O(3) quantum rotors on the face-centred cubic lattice

Each site of the infinite face-centred cubic lattice has a unit vector n with 3 components, whose squared angular momentum L² has levels l(l + 1). A site has 12 neighbours.
H = ½ Σ L_i² − 0.1 Σ_⟨ij⟩ n_i·n_j.
Bound the ground-state energy per site, e.

Bounds are rounded outwards (lower ones down, upper ones up). Gaps come from the printed bounds.

Write the coupling as −0.6n·γn, where the matrix γ has 1/12 on bonds. Then −1 ≤ γ ≤ 1, and dropping L² gives e ≥ −0.6. Next give each bond the share |γ_ij| of its ends' kinetic energy. Its ground state is rotation invariant, and there it is |γ_ij| times the pendulum L² − 1.2 cos θ, with cos θ = n_i·n_j, which is tridiagonal on the zonal harmonics C_l, since cos θ C_l = ((l + 1)C_(l+1) + l C_(l−1))/(2l + 1). Its off-diagonal entries are negative, so putting any positive numbers in place of the C_l bounds it by the least ratio of a row's value to its C_l. Successive ratios C_l/C_(l−1) = 0.186, 0.0873, 1, 1, … give at least −0.2232. The shares add up to ½ per site, so e ≥ −0.112.

Completing a square gives L_i² ≥ div F_i − F_i² for any tangent field F_i. For a matrix B = b(γ), let F_i be the part of (Bn)_i tangent to the sphere, and s = n_i·(Bn)_i. Then L_i² ≥ 2(B_ii − s) + s² − (Bn)_i², and s² − 2s ≥ −1. What is left of H is a quadratic form in unit vectors, which its extreme eigenvalue bounds, so
e ≥ tr b − 1/2 − ½ max(b² + 1.2γ),
with the trace taken per site and the maximum over −1 ≤ γ ≤ 1. Closed walks give tr γ² = 12/12² = 1/12, tr γ³ = 48/12³ = 1/36, tr γ⁴ = 540/12⁴, tr γ⁵ = 4320/12⁵ and tr γ⁶ = 42240/12⁶, while tr γ = 0.
b = 1.205 − 0.498γ has tr b = 1.205 and b² + 1.2γ = 1.452025 − 0.00018γ + 0.248004γ² ≤ 1.7003, so e ≥ −0.146.
b = 1.147 − 0.546γ − 0.258γ² has tr b = 1.1255 and b² + 1.2γ = 1.315609 − 0.052524γ − 0.293736γ² + 0.281736γ³ + 0.066564γ⁴ ≤ 1.3178, so e ≥ −0.034.
b = 1.135 − 0.532γ − 0.198γ² − 0.108γ³ has tr b = 1.1155 and b² + 1.2γ = 1.288225 − 0.00764γ − 0.166436γ² − 0.034488γ³ + 0.154116γ⁴ + 0.042768γ⁵ + 0.011664γ⁶ ≤ 1.2884, so e ≥ −0.029.
The spherical model's b = √(1.2 − 1.2γ) has tr b ≥ 1.0793 by Gauss quadrature, so e ≥ −0.021, which is the spin-wave energy less 1/2.

From above, independent rotors with |ψ|² = exp(κ cos θ) have ⟨cos θ⟩ = m(κ) = coth κ − 1/κ and energy ¼κm − 0.6m². No κ that was tried goes below 0. Let h = 1.2γn. The Jastrow state |ψ|² = exp(½β Σ n·h) has, by parts, the energy (¼β − ½)⟨n·h⟩. Take β = 0.92. Given the neighbours, n·h has the mean |h|m(β|h|). As m(x)/x falls, |h| ≤ 1.2, and ⟨h²⟩ ≥ 0.12 by Griffiths' inequality, ⟨n·h⟩ ≥ 0.1m(1.104) ≥ 0.03411, and e ≤ −0.009.

The table collects the lower bounds, by the degree of b. Gaps to −0.009 are relative to the best trial state's |e|, 0.009.
method | e ≥ | gap | seconds
single bonds | −0.112 | 1144% | –
degree 1 | −0.146 | 1522% | 0.01
degree 2 | −0.034 | 278% | 0.01
degree 3 | −0.029 | 222% | 0.009
degree 5 | −0.023 | 156% | 0.02
degree 8 | −0.021 | 133% | 0.07
square root | −0.021 | 133% | 0.1
So −0.021 ≤ e ≤ −0.009. Second-order perturbation theory gives −(6 × 0.01)/6 ≈ −0.010, which isn't excluded. Spin waves give −0.6 + 1.079 ≈ 0.48, above a trial state.

With the coupling scaled, and the better lower bound's gap relative to the size of the upper bound:
factor | e ≥ (bonds) | e ≥ (square root) | e ≤ | state | gap
1/8 | −0.001876 | −0.000241 | −0.000156 | Jastrow | 54%
1/4 | −0.00747 | −0.00099 | −0.00062 | Jastrow | 60%
1/2 | −0.02940 | −0.00422 | −0.00244 | Jastrow | 73%
2 | −0.381 | −0.174 | −0.077 | product | 126%
4 | −1.116 | −0.742 | −0.606 | product | 22%
16 | −6.768 | −5.783 | −5.601 | product | 3.2%